Extending a lower bound as orbitals are added: two N–F σ bonds of difluoramine with its F1–N and N–F3 bonds stretched to 3.20 Å

Difluoramine (F₂HN, SMILES FNF, with its heavy atoms numbered from the left), with its F1–N and N–F3 bonds stretched from 1.38 to 3.20 Å. We keep 4 electrons in 4 localized RHF/cc-pVDZ orbitals, and freeze the other 22. Filled in the mean field: 1 = σ(F1–N), 2 = σ(N–F3). Empty: 3 = σ*(F1–N), 4 = σ*(N–F3).

Let a_p and b_p remove an up and a down electron from orbital p, and E_pq = a_p†a_q + b_p†b_q. Then H = Σ h_pq E_pq + ½ Σ (pq|rs) (E_pq E_rs − δ_qr E_ps) is defined by these rounded integrals, with h_pq = h_qp and (pq|rs) = (qp|rs) = (rs|pq). Any others are set to zero. That can drop small repulsion integrals. With that and the rounding, this H is only a model of the active space. Energies are in millihartree.
h11 = −1312, h22 = −1312, h33 = −1348, h44 = −1348, h13 = 60, h24 = −60, h34 = 1
(11|11) = 503, (11|22) = 198, (11|33) = 458, (11|44) = 257, (22|22) = 503, (22|33) = 257, (22|44) = 458, (33|33) = 504, (33|44) = 358, (44|44) = 504
(12|12) = 4, (13|13) = 280, (14|14) = 8, (23|23) = 8, (24|24) = 280, (34|34) = 15
(11|13) = 122, (11|24) = 94, (22|13) = −94, (22|24) = −122, (33|13) = −33, (33|24) = 154, (44|13) = −154, (44|24) = 33
(12|14) = 6, (12|23) = −6, (12|34) = −8, (13|24) = −89, (14|23) = −8, (14|34) = −11, (23|34) = 11

We have numbered the empty orbitals roughly in order of falling occupation, from a preliminary diagonalization of the whole active space. We begin with orbitals 1 to 3, dropping every term of H that has another, and then bring back orbital 4. H, E₀, the operators and the sums over orbitals always refer to the orbitals kept so far.

E₀ is the lowest energy of this finite-basis H for 4 electrons with total spin 0. ⟨H⟩ is linear in the moments γ_pq = ⟨E_pq⟩ and Γ(pq|rs) = ⟨E_pq E_rs⟩ − δ_qr γ_ps, the spin-free one- and two-electron reduced density matrices (RDMs). As H is real, we can take the state to be real, with γ_pq = γ_qp and Γ(pq|rs) = Γ(rs|pq) = Γ(qp|sr). Minimizing ⟨H⟩ over all values of the moments that meet a chosen set of necessary conditions is a semidefinite program, and gives a lower bound (the variational 2-RDM method, or bootstrap).

Our operators are the excitations E_pq, the triplet excitations M_pq = √6 b_p†a_q, the singlet pairs S_pq = b_q a_p + b_p a_q, the triplet pairs T_pq = √6 a_q a_p, the hole pairs S† and T†, and c_p = √2 a_p and c†. The square roots only clear fractions. Averaging a state over all directions of its spin leaves γ and Γ unchanged, so we always do so, for trial states too. Then γ and Γ determine the averages of our operators' products. Normal ordering gives
⟨E_pq†E_rs⟩ = δ_pr γ_qs + Γ(qp|rs)
⟨S_pq†S_rs⟩ = Γ(pr|qs) + Γ(ps|qr)
⟨T_pq†T_rs⟩ = Γ(pr|qs) − Γ(ps|qr)
For holes, add 2δ_pq w_rs + 2δ_rs w_pq − δ_ps w_rq − δ_rq w_ps to each Γ(pq|rs), where w = δ − γ.

The N-representability conditions that we impose are:
- Sum rules, two for the number of electrons and one for the total spin: Σ γ_pp = 4, Σ_r Γ(pq|rr) = 3γ_pq and Σ_r Γ(pr|rq) = 0.
- Box bounds: 0 ≤ γ_pp ≤ 2, 0 ≤ Γ(pp|qq) ≤ 4, and any other γ is within ±1 and Γ within ±2.
- ⟨A†A⟩ ≥ 0 for each single operator A above.
- The square O†O has ⟨O†O⟩ ≥ 0 for every real combination O of the operators in a chosen basis, so that their moment matrix ⟨A†B⟩ is positive semidefinite. It has a block for each type of operator, and the constant 1 counts as type E. Complete blocks give the P (S, T), Q (S†, T†) and G (E, M) conditions. With only two holes, as at the start, Q alone would already be exact.

This H is small enough to diagonalize, so we do that first. To make a trial state, we take the main kets of the exact lowest state, and optimize and round their amplitudes. This trial state, which we don't normalize, gives an upper bound. In its kets, pq creates the singlet pair a_p†b_q† + a_q†b_p†, and pp creates a_p†b_p†.
ψ = 20|11 22⟩ − 18|22 33⟩ − 5|13 22⟩
Its energy is U ≈ −3704.618, and its correlation energy, counted from its first ket, is 247. The orbitals hold 1.10, 2.00 and 0.90 electrons. By the gap we mean U minus the lower bound, and by a gain or loss a rise or fall of the lower bound. We also solve with complete blocks beforehand, and use that bound and E₀ to judge our progress and decide when to stop.

We start with these operators in the basis:
Complete blocks: M
The bound is then −3841.4.

At each step we look for single operators or small groups that would rule out the current minimizer, and shortlist them, mainly by cheap estimates that use ψ. We try each candidate by solving again, and keep the one that raises the bound most per operator. Those that we show or work through are picked afterwards: the winner, and a sample that favours large gains and violations. Choices are made before rounding, and ties or very near ties are broken arbitrarily. Gains, losses and computed bounds follow from the rounded gaps, so a very small gain or loss shows as zero. Moments, matrix entries, weights and other diagnostics are each rounded from unrounded values, so they can disagree in the last digits, or show as zero when small. Numbers are computed in floating point unless they are called proved. Proved bounds are rounded outwards, and the windows between them come from the printed numbers, as do percentages. By the minimizer we mean the optimal moments, taken near their analytic centre if they aren't unique.

The dual solution is a certificate: it writes ⟨H⟩ as the bound plus nonnegative terms, such as weighted squares. A term's slack is its value in ψ, so the slacks add up to the gap and show where the bound, or ψ, falls short. In a tight certificate, an operator's square can therefore have a large weight only if the operator nearly annihilates ψ. A certificate's split into squares isn't unique, so squares that we quote in different places can come from different splits.

Step 1. The gap is 136.8. We try 11 candidates, and show 8.
Terms with most slack, taking at most one from each block: the square of M12 + 0.64 M32 + 0.04 M23 − 0.03 M21 with weight 22 has 92; the square of S13† with weight 152 has 20.
(a) The minimizer has γ11 = 1.33 (1.10 in ψ), Γ(13|31) = −0.67 (0.06 in ψ; coefficient 280 in ⟨H⟩, counting every term with this moment), Γ(11|13) = −0.49 (−0.26 in ψ; coefficient 244 in ⟨H⟩), γ13 = 0, γ33 = 1.33, Γ(11|11) = 0.88 and Γ(11|33) = 1.33. For O = S13† + 0.8 S11†,
⟨O†O⟩ = [2 − γ11 − γ33 + Γ(11|33) + Γ(13|31)] + 0.64[4 − 4γ11 + 2Γ(11|11)] + 1.6[2Γ(11|13) − 2γ13] = 0.00 + 0.28 − 1.57 = −1.29, against 0.46 in ψ.
Adding S11† and S13† gains 134.6.
(b) The minimizer has Γ(22|22) = 0.67 (2.00 in ψ), γ22 = 1.33 and Γ(12|12) = −0.21. For O = S22† + 0.6 S11†,
⟨O†O⟩ = [4 − 4γ22 + 2Γ(22|22)] + 0.36[4 − 4γ11 + 2Γ(11|11)] + 2.4Γ(12|12) = 0.02 + 0.16 − 0.50 = −0.32, against 0.60 in ψ.
Adding S11† and S22† gains 7.1.
(c) The minimizer has Γ(13|13) = −0.67 and Γ(33|33) = 1.12. For O = S11† + 0.8 S33†,
⟨O†O⟩ = [4 − 4γ11 + 2Γ(11|11)] + 0.64[4 − 4γ33 + 2Γ(33|33)] + 3.2Γ(13|13) = 0.44 + 0.59 − 2.14 = −1.11, against 0.02 in ψ.
Adding S11† and S33† gains 95.6.
Gains from other candidates: E11, E13 and E31 → 37.8; S11†, S22† and S33† → 102.8; S13†, S22† and S33† → 37.0; S13† and S33† → 28.7; S22† and S33† → 7.8.
We keep S11† and S13†. To see why S13† and S11† go together, note that S13†|13 22⟩ = −S11†|22 33⟩. These kets have amplitudes −5 and −18 in ψ, so they cancel in S13† + 0.28 S11†. Its square averages to less than 0.0001 in ψ, against 0.13 for S13† alone. The new certificate has S11† in the square of S13† + 0.28 S11†, with weight 280.

Step 2. The gap is 2.176. We try 4 candidates, and show 3.
(a) The minimizer has γ11 = 1.164 (1.10 in ψ), γ33 = 0.950 (0.90 in ψ), Γ(11|11) = 1.04, Γ(13|13) = −0.881 and Γ(33|33) = 0.85. For O = S11† + 0.9 S33†,
⟨O†O⟩ = [4 − 4γ11 + 2Γ(11|11)] + 0.81[4 − 4γ33 + 2Γ(33|33)] + 3.6Γ(13|13) = 1.42 + 1.54 − 3.17 = −0.21, against 0 in ψ.
Adding S33† gains 1.886.
(b) The minimizer has Γ(23|23) = −0.20 (0.00 in ψ; coefficient 8 in ⟨H⟩) and Γ(22|22) = 1.77 (2.00 in ψ). For A = S22†, B = S11† and C = S33†,
⟨A†A⟩ = 4 − 4γ22 + 2Γ(22|22) = 0
⟨A†B⟩ = 2Γ(12|12) = −0.26, ⟨B†B⟩ = 4 − 4γ11 + 2Γ(11|11) = 1.42
⟨A†C⟩ = 2Γ(23|23) = −0.39, ⟨B†C⟩ = 2Γ(13|13) = −1.76, ⟨C†C⟩ = 4 − 4γ33 + 2Γ(33|33) = 1.90
So O = A + 0.8B + 0.8C has ⟨O†O⟩ = −1.2, against 0.01 in ψ.
Adding S22† and S33† gains 2.114, and separately they gain 1.793 and 1.886.
(c) The minimizer has Γ(12|32) = 0.16 (0.00 in ψ; coefficient −12 in ⟨H⟩) and Γ(22|22) = 1.77 (2.00 in ψ). For A = S22† and B = S13†,
⟨A†A⟩ = 4 − 4γ22 + 2Γ(22|22) = 0
⟨A†B⟩ = 2Γ(12|32) = 0.32, ⟨B†B⟩ = 2 − γ11 − γ33 + Γ(11|33) + Γ(13|31) = 0.11
So O = A − 0.8B has ⟨O†O⟩ = −0.44, against 0.083 in ψ.
Adding S22† gains 1.793.
We keep S33†, which puts a singlet pair into σ*(F1–N). Note that S11†|22 33⟩ = S33†|11 22⟩. These kets have amplitudes −18 and 20 in ψ, so they cancel in S11† + 0.9 S33†. Its square averages to 0 in ψ, against 1.7 for S11† alone. The new certificate has S33† in the square of S11† + 0.73 S33† + 0.62 S13†, with weight 77, and its cross terms with S33† supply 224 of the coefficient 280 of Γ(13|13) in ⟨H⟩.

With 3 operators added, the gap is 0.290. We stop here, and accept this gap against the 0.062 that complete blocks would leave. We try removing each operator in turn, and drop M22, which adds little. The gap is then 0.290.

The sum-of-squares certificate for the conditions that we chose, rounded to rational numbers and verified in exact arithmetic, proves E₀ ≥ −3704.908.

With the trial state, we have proved −3704.908 ≤ E₀ ≤ −3704.617, a window of 0.291, or 0.12% of ψ's correlation energy. Our earlier diagonalization gave E₀ ≈ −3704.679, so the lower bound is off by 0.229 and the upper by 0.062.

Now bring back orbital 4, σ*(N–F3). That can lower E₀, so the last lower bound need not hold.

As before, we first diagonalize H, solve with complete blocks, and make a trial state:
ψ = 20|11 22⟩ − 17|11 44⟩ − 17|22 33⟩ + 14|33 44⟩ + 12|14 23⟩ + 5|13 24⟩ + 4|11 24⟩ − 4|13 22⟩ + 4|13 44⟩ − 4|24 33⟩
Its energy is U ≈ −3929.675, and its correlation energy, counted from its first ket, is 472. The orbitals hold 1.12, 1.12, 0.88 and 0.88 electrons.

With the basis that we have, the bound is −7136.

No operator in the basis acts on the new orbital yet. So for as long as box bounds account for over 30% of the gap, we try whole classes of operators that do, and keep the class that gains most per operator if it closes at least a fifth of the gap. The gap is 3206.
The off-diagonal moments that lower the minimizer's energy most, relative to ψ, are Γ(24|33) = −2 (0.03 in ψ; coefficient 308 in ⟨H⟩), Γ(13|44) = 1.74 (−0.03 in ψ; coefficient −308 in ⟨H⟩) and Γ(22|24) = 2 (0.18 in ψ; coefficient −244 in ⟨H⟩).
add | gain
E14, E24, E34 | 0
E14, E24, E34, E41, E42, E43, E44 | 518
E41, E42, E43 | 0
M14, M24, M34 | 570
M14, M24, M34, M41, M42, M43, M44 | 2321
M41, M42, M43 | 1158
S14, S24, S34, S44 | 11
S14†, S24†, S34†, S44† | 221
T14, T24, T34 | 73
T14†, T24†, T34† | 113
We keep M41, M42 and M43.

The gap is 2048.
Slack in each block or other part of the certificate, leaving out any that rounds to zero: box bounds 1144, single operators 69, M 835.
Off the diagonal, the energy is lowered most by Γ(22|24) = 2 (0.18 in ψ; coefficient −244 in ⟨H⟩), Γ(24|33) = −1.31 (0.03 in ψ; coefficient 308 in ⟨H⟩) and Γ(24|24) = −2 (−0.70 in ψ; coefficient 280 in ⟨H⟩).
add | gain
E14, E24, E34 | 0
E14, E24, E34, E41, E42, E43, E44 | 879
E41, E42, E43 | 0
M14, M24, M34 | 518
M14, M24, M34, M44 | 1163
S14, S24, S34, S44 | 343
S14†, S24†, S34†, S44† | 139
T14, T24, T34 | 43
T14†, T24†, T34† | 48
We keep M14, M24, M34 and M44.

Step 1. The gap is 885. We try 22 candidates, and show 13.
Slack by part: single operators 2, M 882, S† 1.
(a) The minimizer has Γ(13|42) = 1.26 (0.00 in ψ; coefficient −178 in ⟨H⟩), Γ(13|24) = 1.24 (0.00 in ψ; coefficient −178 in ⟨H⟩), Γ(24|42) = −0.88 (−0.21 in ψ; coefficient 280 in ⟨H⟩), γ11 = 0.83, γ22 = 1.11, γ44 = 1.11, Γ(13|31) = −0.58 and Γ(24|24) = −0.67. For O = E31 − 0.9 E24 − 0.9 E42,
⟨O†O⟩ = [γ11 + Γ(13|31)] + 0.81[γ44 + Γ(24|42)] + 0.81[γ22 + Γ(24|42)] − 1.8Γ(13|24) − 1.8Γ(13|42) + 1.62Γ(24|24) = 0.25 + 0.19 + 0.19 − 2.23 − 2.27 − 1.09 = −4.96, against 1.1 in ψ.
Adding E24, E31 and E42 gains 331.
(b) The minimizer has γ33 = 0.95. For O = E13 − 0.9 E24 − 0.9 E42,
⟨O†O⟩ = [γ33 + Γ(13|31)] + 0.81[γ44 + Γ(24|42)] + 0.81[γ22 + Γ(24|42)] − 1.8Γ(13|42) − 1.8Γ(13|24) + 1.62Γ(24|24) = 0.37 + 0.19 + 0.19 − 2.27 − 2.23 − 1.09 = −4.84, against 0.82 in ψ.
Adding E13, E24 and E42 gains 316.
(c) The minimizer has Γ(14|23) = −1.45 (0.71 in ψ; coefficient −16 in ⟨H⟩), Γ(11|22) = 0.74, Γ(12|21) = 0.40, Γ(33|44) = 0.49 and Γ(34|43) = −0.03. For O = T12 − T34,
⟨O†O⟩ = [Γ(11|22) − Γ(12|21)] + [Γ(33|44) − Γ(34|43)] − 2[Γ(13|24) − Γ(14|23)] = 0.34 + 0.52 − 5.38 = −4.52, against 4.0 in ψ.
Adding T12 and T34 gains 244.
Gains from other candidates: E13, E22 and E24 → 82; E31 and E42 → 34; S11, S13 and S33 → 171; S22 and S24 → 108; S22, S24 and S44 → 169; S22† → 5; S22† and S44† → 85; S24† → 47; T12† and T34† → 244; T14†, T23† and T34† → 265.
We keep T12 and T34.

Step 2. The gap is 641. We try 22 candidates, and show 9.
Slack by part: single operators 7, M 406, S† 1, T 227.
Terms with most slack: the square of T12 − 0.96 T34 with weight 58 has 227; the square of M23 + 0.87 M21 − 0.8 M43 − 0.72 M41 + … with weight 26 has 146.
(a) The minimizer has Γ(14|34) = 0.42 (0.00 in ψ; coefficient −22 in ⟨H⟩) and γ44 = 1.11 (0.88 in ψ). For A = S22†, B = S44† and C = S13†,
⟨A†A⟩ = 4 − 4γ22 + 2Γ(22|22) = 0.80
⟨A†B⟩ = 2Γ(24|24) = −1.77, ⟨B†B⟩ = 4 − 4γ44 + 2Γ(44|44) = 1.71
⟨A†C⟩ = 2Γ(12|32) = 0.40, ⟨B†C⟩ = 2Γ(14|34) = 0.84, ⟨C†C⟩ = 2 − γ11 − γ33 + Γ(11|33) + Γ(13|31) = 0.29
So O = A + 0.9B − 0.8C has ⟨O†O⟩ = −2.7, against 0.06 in ψ.
Adding S22† and S44† gains 83, and separately they gain 1 and 12.
(b) The minimizer has Γ(22|24) = 0.63 (0.18 in ψ; coefficient −244 in ⟨H⟩), Γ(22|22) = 0.62, Γ(22|44) = 0.45, Γ(24|24) = −0.89, Γ(24|42) = −0.23, Γ(24|44) = −0.04 and Γ(44|44) = 1.08. For O = S22 − S24 + 0.5 S44,
⟨O†O⟩ = 2Γ(22|22) + [Γ(22|44) + Γ(24|42)] + 0.5Γ(44|44) − 4Γ(22|24) + 2Γ(24|24) − 2Γ(24|44) = 1.24 + 0.22 + 0.54 − 2.52 − 1.78 + 0.08 = −2.22, against 0.22 in ψ.
Adding S22, S24 and S44 gains 143.
(c) The minimizer has Γ(14|32) = 0.30 (0.00 in ψ; coefficient −16 in ⟨H⟩) and Γ(12|34) = 0.28 (0.00 in ψ; coefficient −16 in ⟨H⟩). For A = S24† and B = S13†,
⟨A†A⟩ = 2 − γ22 − γ44 + Γ(22|44) + Γ(24|42) = 0
⟨A†B⟩ = Γ(12|34) + Γ(14|32) = 0.58, ⟨B†B⟩ = 2 − γ11 − γ33 + Γ(11|33) + Γ(13|31) = 0.29
So O = A − 0.8B has ⟨O†O⟩ = −0.74, against 0.13 in ψ.
Adding S24† gains 40.
Gains from other candidates: E24, E31 and E42 → 100; S11, S13 and S33 → 50; S13 and S24 → 29; S22 and S24 → 77; S24† and S44† → 42; T23 → 4.
We keep S22, S24 and S44. Note that S44|11 44⟩ = S22|11 22⟩. These kets have amplitudes −17 and 20 in ψ, so they cancel in S44 + 0.85 S22. Its square averages to 0.002 in ψ, against 1.2 for S44 alone. The new certificate has S22 in the square of S24 − 0.64 S22 − 0.39 S44, with weight 110, and its cross terms with S22 supply 111 of the coefficient 280 of Γ(24|24) in ⟨H⟩.

Step 3. The gap is 498. We try 23 candidates, and show 10.
(a) The minimizer has Γ(14|34) = 0.38 (0.00 in ψ; coefficient −22 in ⟨H⟩), Γ(12|32) = 0.19 (0.00 in ψ; coefficient −12 in ⟨H⟩), Γ(11|33) = 0.08, Γ(13|31) = 0.08, Γ(22|22) = 0.69, Γ(24|24) = −0.58 and Γ(44|44) = 0.72. For O = S13 − 0.7 S44 − 0.6 S22,
⟨O†O⟩ = [Γ(11|33) + Γ(13|31)] + 0.98Γ(44|44) + 0.72Γ(22|22) − 2.8Γ(14|34) − 2.4Γ(12|32) + 1.68Γ(24|24) = 0.16 + 0.71 + 0.50 − 1.06 − 0.46 − 0.97 = −1.12, against 0.08 in ψ.
Adding S13 gains 30.
(b) The minimizer has Γ(13|24) = 0.78 (0.00 in ψ; coefficient −178 in ⟨H⟩) and Γ(13|42) = 0.79 (0.00 in ψ; coefficient −178 in ⟨H⟩). For A = E24, B = E31, C = E13 and D = E42,
⟨A†A⟩ = γ44 + Γ(24|42) = 0.95
⟨A†B⟩ = Γ(13|24) = 0.78, ⟨B†B⟩ = γ11 + Γ(13|31) = 1.01
⟨A†C⟩ = Γ(13|42) = 0.79, ⟨B†C⟩ = Γ(13|13) = −0.58, ⟨C†C⟩ = γ33 + Γ(13|31) = 1.13
⟨A†D⟩ = Γ(24|24) = −0.58, ⟨B†D⟩ = Γ(13|42) = 0.79, ⟨C†D⟩ = Γ(13|24) = 0.78, ⟨D†D⟩ = γ22 + Γ(24|42) = 1.19
So O = A − B − 0.9C + 0.9D has ⟨O†O⟩ = −3.9, against 0.33 in ψ.
Adding E13, E24, E31 and E42 gains 122.
Gains from other candidates: E11, E22, E33 and E44 → 3; E13, E24 and E31 → 46; S11 → 3; S11 and S33 → 33; S33 → 8; S24† → 29; S44† → 11; T14 and T23 → 1.
We keep E13, E24, E31 and E42. Note that E13|22 33⟩ = E31|11 22⟩. These kets have amplitudes −17 and 20 in ψ, so they cancel in E13 + 0.85 E31. Its square averages to 0.14 in ψ, against 0.67 for E13 alone. The new certificate has E31 in the square of E24 − 0.98 E31 + 0.72 E42 − 0.63 E13, with weight 61, and its cross terms with E31 supply −85 of the coefficient −178 of Γ(13|42) in ⟨H⟩.

Step 4. The gap is 376. We try 30 candidates.
As a check, we then solve for each operator not yet in block E, with these gains: the constant → 2; E11 → 66; E12 → 0; E14 → 0; E21 → 0; E22 → 22; E23 → 0; E32 → 0; E33 → 53; E34 → 0; E41 → 0; E43 → 0; E44 → 42.
And for each not yet in block S: S11 → 1; S12 → 0; S13 → 9; S14 → 0; S23 → 0; S33 → 11; S34 → 0.
And for each not yet in block S†: S12† → 0; S14† → 0; S22† → 3; S23† → 0; S24† → 17; S34† → 0; S44† → 9.
And for each not yet in block T: T13 → 0; T14 → 3; T23 → 8; T24 → 0.
The best of these is also the best of our candidates. We keep E11, which counts the electrons in σ(F1–N). The new certificate has E11 in the square of E13 + 0.97 E31 − 0.85 E24 + 0.54 E11 + …, with weight 54, and its cross terms with E11 supply 113 of the coefficient 244 of Γ(11|13) in ⟨H⟩.

In tables, O combines the new operators, and perhaps some already in the basis, so that its square has a negative average at the minimizer.

Steps 5 to 11, showing only what we keep:
step | gap | add | O | ⟨O†O⟩ | in ψ | gain
5 | 310 | E22, E33 | E33 + 0.9 E24 + 0.8 E42 − 0.7 E22 | −2.0 | 0.79 | 181
6 | 129.0 | 1 | E11 + 0.8 E13 + 0.8 E31 + 0.6 E33 − 1.1 | −0.63 | 0.27 | 55.7
7 | 73.3 | S13 | S13 − 0.7 S22 − 0.7 S44 | −1.8 | 0.10 | 20.7
8 | 52.6 | S33 | S24 − 0.9 S13 + 0.6 S33 + 0.4 S44 | −0.66 | 0.19 | 7.8
9 | 44.8 | S12†, S34† | S12† − S34† | −1.1 | 0.02 | 7.3
10 | 37.5 | S11 | S33 + 0.9 S11 + 0.7 S44 + 0.5 S22 | −0.62 | 0.022 | 2.9
11 | 34.6 | S14†, S23† | S14† − S23† | −0.39 | 0.16 | 4.4

Step 12. The gap is 30.2. We try 27 candidates, and show 7.
Slack by part: E 27.2, M 2.6, S† 0.3, T 0.1.
Terms with most slack: the square of E24 + 0.87 E42 − 0.52 E22 + 0.52 E33 + … with weight 154 has 27.
Gains from some candidates: E12 → 0.0; S14 → 0.3; S34 → 0.3; S22† and S24† → 0.9; S44† → 0.2; T13 and T14 → 0.0; T14 → 0.0.
A larger group can help where its members can't. So when progress is slow, we may also add many of a block's operators at once, and repeatedly drop those that the certificate needs least. Of the groups along the way that are small enough for one step (never over 14) and keep over 15% of the gain that the pruning starts with, we take the one that gains most per operator. Blocks that are hardly violated or lack fewer than four operators are left out. A dash means that the operators added gain too little to be worth pruning, or that pruning left no such group.
block | lowest eigenvalue if complete | missing operators | gain from all | group left by pruning | its gain | per operator
E | −0.40 | 9 | 1.0 | – | – | –
S | −0.33 | 4 | 5.8 | S12, S14, S23, S34 | 5.8 | 1.5
T | −0.35 | 4 | 0.0 | – | – | –
T† | −0.35 | 6 | 0.0 | – | – | –
We keep S12, S14, S23 and S34.

Step 13, showing only what we keep:
step | gap | add | O | ⟨O†O⟩ | in ψ | gain
13 | 24.44 | S22†, S24†, S44† | S24† − 0.9 S22† − 0.5 S44† | −0.45 | 0.006 | 19.64

With 34 operators added, the gap is 4.80. We stop here, and accept this gap against the 4.16 that complete blocks would leave. We try removing each operator in turn, and drop 12 that add little. We keep these, with a gap of 4.93:
Complete blocks: S†
Block E: 1, E11, E13, E22, E24, E31, E33, E42
Block M: M13, M23, M24, M31, M33, M41, M42, M44
Block S: all but S12, S14 and S23

The sum-of-squares certificate for the conditions that we chose, rounded to rational numbers and verified in exact arithmetic, proves E₀ ≥ −3934.61. These are some of its main squares:
weight | operator | slack
118 | S13† + 0.67 S11† + 0.37 S33† − 0.05 S24† + … | 0.24
117 | S24† − 0.66 S22† − 0.36 S44† + 0.03 S11† + … | 0.24
100 | E11 + 0.77 E13 + 0.68 E33 − 1.77 + … | 0.72
91 | E24 + 0.81 E42 − 0.58 E13 − 0.48 E22 + … | 1.64
16 | S12† + 0.59 S23† − 0.57 S34† − 0.57 S14† + … | 0.03
Note that S11†|22 33⟩ = S33†|11 22⟩. These kets have amplitudes −17 and 20 in ψ, so they cancel in S11† + 0.85 S33†. Its square averages to 0.002 in ψ, against 1.2 for S11† alone.

With the trial state, we have proved −3934.61 ≤ E₀ ≤ −3929.67, a window of 4.94, or 1.0% of ψ's correlation energy. Our earlier diagonalization gave E₀ ≈ −3930.85, so the lower bound is off by 3.76 and the upper by 1.18.

Here is a summary, with the gaps that complete blocks would leave, alone and with the T1 and T2 conditions (⟨O†O + OO†⟩ ≥ 0 for every cubic O):
orbitals | operators kept | gap | with P, Q and G | with T1 and T2 too
3 | 11 | 0.290 | 0.062 | 0.062
4 | 33 | 4.93 | 4.16 | 1.362